The saturation field of the ionic Hubbard model on the diamond chain

Spin-½ electrons move on an infinite one-dimensional lattice with sites A, B and C in each cell. Each cell's bonds, with the far end's cell offset in brackets, are A–B, A–C, B–A(1), C–A(1). Coordination numbers are 4 for A, and 2 for B and C.

  H = −Σ_bonds t T_ij + Σ_sites [(U/2) q_i² + ε q_i],

with T_ij = Σ_σ (c†_iσ c_jσ + h.c.) and q_i = n_i − 1. Here t = 1 and U = 12; ε = 2 on A; ε = −2 on B and C. There is n = 1 electron per site. A field adds −ω times the total Sᶻ. What is the least ω = ω_c at which the state with all spins up is a ground state?

Bounds are rounded outwards (lower ones down, upper ones up), and Lanczos's values of Δ up. Percentages come from the printed bounds.

A lower bound on ω_c. The polarized state cannot hop, and is an eigenstate of H with energy 0 per site. If one flipped spin changes H by Δ, a dilute gas of them wins for ω < −Δ. Apply 2 S⁻_A − S⁻_B − S⁻_C, summed over the cells R with phase exp(ikR) at k = 0. Lanczos's recursion from this state has the diagonal elements 0, 12, 12, 12, 12 and squared couplings 12, 28, 16/7, 208/7. Two vectors give Δ = 6 − √(36 + 12) ≤ −0.9282, and further ones −1.0951, −1.0977 and −1.0983.
A larger basis has every configuration, up to translation, that H reaches in a few steps from a flip within one site. With 113 of them, the lowest Δ is about −1.098 at k = 0, −1.082 at π/6, −1.033 at π/3, −0.957 at π/2, −0.862 at 2π/3, −0.768 at 5π/6 and −0.720 at π. At k = 0 the proved bounds are:
steps | configurations | ω_c is at least
1 | 11 | 1.0179
2 | 23 | 1.0951
3 | 31 | 1.0981
4 | 41 | 1.0983
Going on to 113 configurations adds nothing at this precision.
The flip can also fall apart. A hole at k = 0 changes H by at most 2.5359, and a distant down electron at k = 0 by at most 2.5359, which together prove nothing.

An upper bound. Spread the terms of one cell of H − ωSᶻ − μ Σ q_i over equivalent places in a cluster operator h. The whole is then a positive sum of symmetric copies of h, so if all spins up is lowest in each, it is an exact ground state. The table has the least ω for which this was proved, with each type of term's total shared equally and with the shares optimized. The equivalent sites are B ~ C. Sites are named by position, so B1 is site B of cell 1.
row | sites | bonds | equal weights | optimized | excess over 1.0983 | seconds
(a) | A0 B0 | 1 | 2.270 | 2.270 | 107% | <0.1
(b) | A0 B0 C0 | 2 | 1.961 | 1.961 | 79% | <0.1
(c) | A0 B0 A1 | 2 | 1.527 | 1.527 | 39% | <0.1
(d) | A0 B0 C0 A1 | 4 | 1.346 | 1.346 | 23% | <0.1
(e) | A0 B0 C0 A1 B1 | 5 | 1.520 | 1.271 | 16% | 0.2
(f) | A0 B0 C0 A1 B1 C1 | 6 | 1.647 | 1.161 | 5.7% | 0.6
(g) | A0 B0 C0 A1 B1 C1 A2 | 8 | 1.480 | 1.113 | 1.3% | 2

Row (a), with sites numbered from 1 as listed, has bonds 12. At ω = 2.28 and μ = −3.671, take
  h = −4 T_12 + 6 q_1² + 12 q_2² + 5.671 q_1 + 3.342 q_2 − 2.28 Sᶻ_1 − 4.56 Sᶻ_2.
All spins up has −3.42. With Sᶻ lower by ½, 1, 3/2, … the lowest levels exceed that by about 0.005, 0.01, 4.25, 6.84. So ω_c ≤ 2.28. The table's 2.270 has a separate certificate, not shown, with less rounded coefficients.

Row (b) has bonds 12 13. At ω = 1.97 and μ = 0, take
  h = −4(T_12 + T_13)/2 + 6 q_1² + 12(q_2² + q_3²)/2 + 2 q_1 − 4(q_2 + q_3)/2 − 1.97 Sᶻ_1 − 3.94(Sᶻ_2 + Sᶻ_3)/2.
All spins up has −2.955. The levels exceed that by about 3.52, 0.009, 3.94, 1.98, 7.46, 5.91. So ω_c ≤ 1.97. The table's 1.961 has a separate certificate.

Row (e) has bonds 12 13 24 34 45. At ω = 1.28 and μ = −1.172, take
  h = −1.327(T_12 + T_13)/2 − 2.194(T_24 + T_34)/2 − 0.479 T_45 + 0.833 q_1² + 5.167 q_4² + 11.851(q_2² + q_3²)/2 + 0.149 q_5² + 0.889 q_1 + 2.283 q_4 − 1.84(q_2 + q_3)/2 + 0.184 q_5 − 0.425 Sᶻ_1 − 0.855 Sᶻ_4 − 2.245(Sᶻ_2 + Sᶻ_3)/2 − 0.315 Sᶻ_5.
All spins up has −1.92. The levels exceed that by about 0.002, 0.005, 0.02, 0.20, 0.44, 0.73, 1.69, 2.04, 3.41, 3.84. So ω_c ≤ 1.28. The table's 1.271 has a separate certificate.

Row (f) has bonds 12 13 24 34 45 46. At ω = 1.17 and μ = 0.172, take
  h = −0.898(T_12 + T_13)/2 − 2.02(T_24 + T_34)/2 − 1.082(T_45 + T_46)/2 − 0.048 q_1² + 6.048 q_4² + 10.628(q_2² + q_3²)/2 + 1.372(q_5² + q_6²)/2 + 0.026 q_1 + 1.802 q_4 − 3.46(q_2 + q_3)/2 − 0.884(q_5 + q_6)/2 − 0.267 Sᶻ_1 − 0.903 Sᶻ_4 − 1.715(Sᶻ_2 + Sᶻ_3)/2 − 0.625(Sᶻ_5 + Sᶻ_6)/2.
All spins up has −1.755. The levels exceed that by about 0.002, 0.005, 0.06, 0.14, 0.34, 0.41, 0.84, 0.99, 1.62, 1.87, 3.22, 3.51. So ω_c ≤ 1.17. The table's 1.161 has a separate certificate.

Row (g) is best, and equal weights reach only 1.346. Result: 1.0983 ≤ ω_c ≤ 1.113. So no larger complex can lie more than 0.0147 per flip below the best of the trial states. The upper bound comes from row (g), by a separate certificate that is not shown.